Local energies for Rydberg atoms with blockade on a graph of six sites and ten bonds

The bonds ⟨ij⟩ are 1–2, 1–3, 2–3, 2–4, 2–5, 2–6, 3–4, 3–5, 3–6, 5–6. Each atom is 0 or 1 (excited, at energy δ), and bonded atoms are never both excited. Each allowed flip has amplitude −g. Enclose the lowest eigenvalue E₀ for
  (a) g = 1; δ = 2
  (b) g = 3 on sites 2, 3 and 2 elsewhere; δ = −2 on sites 2, 3 and 2 elsewhere
  (c) g = 1; δ = −6

Bounds are rounded outwards (lower ones down, upper ones up). Percentages come from the rounded numbers as printed.

(a) No off-diagonal element is positive, so by Perron–Frobenius some ground state is nonnegative and has every symmetry. Up to the site permutations (1 4), (2 3) and (5 6), the amplitudes (with their weights) are ψ₁ on 000000 (1), ψ₂ on 100000 (2), ψ₃ on 010000 (2), ψ₄ on 000010 (2), ψ₅ on 100100 (1), ψ₆ on 100010 (4), ψ₇ on 100110 (2). The weight w counts the configurations that share an amplitude. H is symmetric for the squared norm Σ wψ², and ⟨H⟩ = Σ wψ(Hψ)/Σ wψ². On the amplitudes, H acts as
  (Hψ)₁ = −2ψ₂ − 2ψ₃ − 2ψ₄
  (Hψ)₂ = −ψ₁ + 2ψ₂ − ψ₅ − 2ψ₆
  (Hψ)₃ = −ψ₁ + 2ψ₃
  (Hψ)₄ = −ψ₁ + 2ψ₄ − 2ψ₆
  (Hψ)₅ = −2ψ₂ + 4ψ₅ − 2ψ₇
  (Hψ)₆ = −ψ₂ − ψ₄ + 4ψ₆ − ψ₇
  (Hψ)₇ = −ψ₅ − 2ψ₆ + 6ψ₇
The row sums are −6, −2, 1, −1, 0, 1, 3, so E₀ ≥ −6 (Gershgorin).

For any positive ψ, the lowest level is a weighted average of the entry-by-entry ratios Hψ/ψ, as the overlap of ψ with that nonnegative ground state shows. So the least ratio is a lower bound (Barta), while ⟨H⟩ is an upper bound. ψ = (6, 3, 2, 2, 2, 1, 1) gives Hψ = (−14, −4, −2, −4, 0, −2, 2), with ratios of about −2.33, −1.33, −1, −2, 0, −2, 2. The least gives E₀ ≥ −7/3 ≥ −2.3334, and ⟨H⟩ = (−84 − 24 − 8 − 16 − 8 + 4)/(36 + 18 + 8 + 8 + 4 + 4 + 2) = −17/10 = −1.7.

ψ = (12, 5, 3, 4, 2, 2, 1) gives Hψ = (−24, −8, −6, −8, −4, −2, 0), with ratios −2, −1.6, −2, −2, −2, −1, 0. The least gives E₀ ≥ −2, and ⟨H⟩ = (−288 − 80 − 36 − 64 − 8 − 16)/(144 + 50 + 18 + 32 + 4 + 16 + 2) = −246/133 ≤ −1.8496.

ψ = (77, 28, 20, 25, 11, 10, 4) gives Hψ = (−146, −52, −37, −47, −20, −17, −7), with ratios of about −1.90, −1.86, −1.85, −1.88, −1.82, −1.7, −1.75. The least gives E₀ ≥ −146/77 ≥ −1.8962, and ⟨H⟩ = (−11242 − 2912 − 1480 − 2350 − 220 − 680 − 56)/(5929 + 1568 + 800 + 1250 + 121 + 400 + 32) = −947/505 ≤ −1.8752.

Hence −1.8962 ≤ E₀ ≤ −1.8752, a gap of 1.1% of the trial energy's depth below the best unsymmetrized configuration (at 0). Numerically (uncertified) E₀ ≈ −1.8757, so the lower bound has 98% of the slack.

(b) Now
  (Hψ)₁ = −4ψ₂ − 6ψ₃ − 4ψ₄
  (Hψ)₂ = −2ψ₁ + 2ψ₂ − 2ψ₅ − 4ψ₆
  (Hψ)₃ = −3ψ₁ − 2ψ₃
  (Hψ)₄ = −2ψ₁ + 2ψ₄ − 4ψ₆
  (Hψ)₅ = −4ψ₂ + 4ψ₅ − 4ψ₇
  (Hψ)₆ = −2ψ₂ − 2ψ₄ + 4ψ₆ − 2ψ₇
  (Hψ)₇ = −2ψ₅ − 4ψ₆ + 6ψ₇
The row sums are −14, −6, −5, −4, −4, −2, 0, so E₀ ≥ −14.

ψ = (5, 2, 3, 2, 2, 1, 1) gives Hψ = (−34, −14, −21, −10, −4, −6, −2), with ratios −6.8, −7, −7, −5, −2, −6, −2. The least gives E₀ ≥ −7, and ⟨H⟩ = (−170 − 56 − 126 − 40 − 8 − 24 − 4)/(25 + 8 + 18 + 8 + 4 + 4 + 2) = −428/69 ≤ −6.2028.

ψ = (20, 7, 13, 6, 4, 3, 2) gives Hψ = (−130, −46, −86, −40, −20, −18, −8), with ratios of about −6.5, −6.57, −6.62, −6.67, −5, −6, −4. The least gives E₀ ≥ −20/3 ≥ −6.6667, and ⟨H⟩ = (−2600 − 644 − 2236 − 480 − 80 − 216 − 32)/(400 + 98 + 338 + 72 + 16 + 36 + 8) = −786/121 ≤ −6.4958.

ψ = (80, 27, 53, 24, 13, 11, 6) gives Hψ = (−522, −176, −346, −156, −80, −70, −34), with ratios of about −6.525, −6.52, −6.53, −6.5, −6.15, −6.36, −5.67. The least gives E₀ ≥ −346/53 ≥ −6.5284, and ⟨H⟩ = (−41760 − 9504 − 36676 − 7488 − 1040 − 3080 − 408)/(6400 + 1458 + 5618 + 1152 + 169 + 484 + 72) ≤ −6.5105.

Hence −6.5284 ≤ E₀ ≤ −6.5105, a gap of 0.40% of the trial energy's depth below the best unsymmetrized configuration (at −2). Numerically E₀ ≈ −6.5114, so the lower bound has 95% of the slack.

(c) Now
  (Hψ)₁ = −2ψ₂ − 2ψ₃ − 2ψ₄
  (Hψ)₂ = −ψ₁ − 6ψ₂ − ψ₅ − 2ψ₆
  (Hψ)₃ = −ψ₁ − 6ψ₃
  (Hψ)₄ = −ψ₁ − 6ψ₄ − 2ψ₆
  (Hψ)₅ = −2ψ₂ − 12ψ₅ − 2ψ₇
  (Hψ)₆ = −ψ₂ − ψ₄ − 12ψ₆ − ψ₇
  (Hψ)₇ = −ψ₅ − 2ψ₆ − 18ψ₇
The row sums are −6, −10, −7, −9, −16, −15, −21, so E₀ ≥ −21.

ψ = (1, 1, 1, 1, 2, 1, 4) gives Hψ = (−6, −11, −7, −9, −34, −18, −76), with ratios −6, −11, −7, −9, −17, −18, −19. The least gives E₀ ≥ −19, and ⟨H⟩ = (−6 − 22 − 14 − 18 − 68 − 72 − 608)/(1 + 2 + 2 + 2 + 4 + 4 + 32) = −808/47 ≤ −17.1914.

ψ = (1, 2, 1, 1, 6, 3, 17) gives Hψ = (−8, −25, −7, −13, −110, −56, −318), with ratios of about −8, −12.5, −7, −13, −18.33, −18.67, −18.71. The least gives E₀ ≥ −318/17 ≥ −18.7059, and ⟨H⟩ = (−8 − 100 − 14 − 26 − 660 − 672 − 10812)/(1 + 8 + 2 + 2 + 36 + 36 + 578) ≤ −18.5399.

ψ = (1, 4, 1, 2, 23, 12, 72) gives Hψ = (−14, −72, −7, −37, −428, −222, −1343), with ratios of about −14, −18, −7, −18.5, −18.61, −18.5, −18.65. The least gives E₀ ≥ −1343/72 ≥ −18.6528, and ⟨H⟩ = (−14 − 576 − 14 − 148 − 9844 − 10656 − 193392)/(1 + 32 + 2 + 8 + 529 + 576 + 10368) ≤ −18.6387.

Hence −18.6528 ≤ E₀ ≤ −18.6387, a gap of 2.2% of the trial energy's depth below the best unsymmetrized configuration (at −18). Numerically E₀ ≈ −18.6412, so the lower bound has 82% of the slack.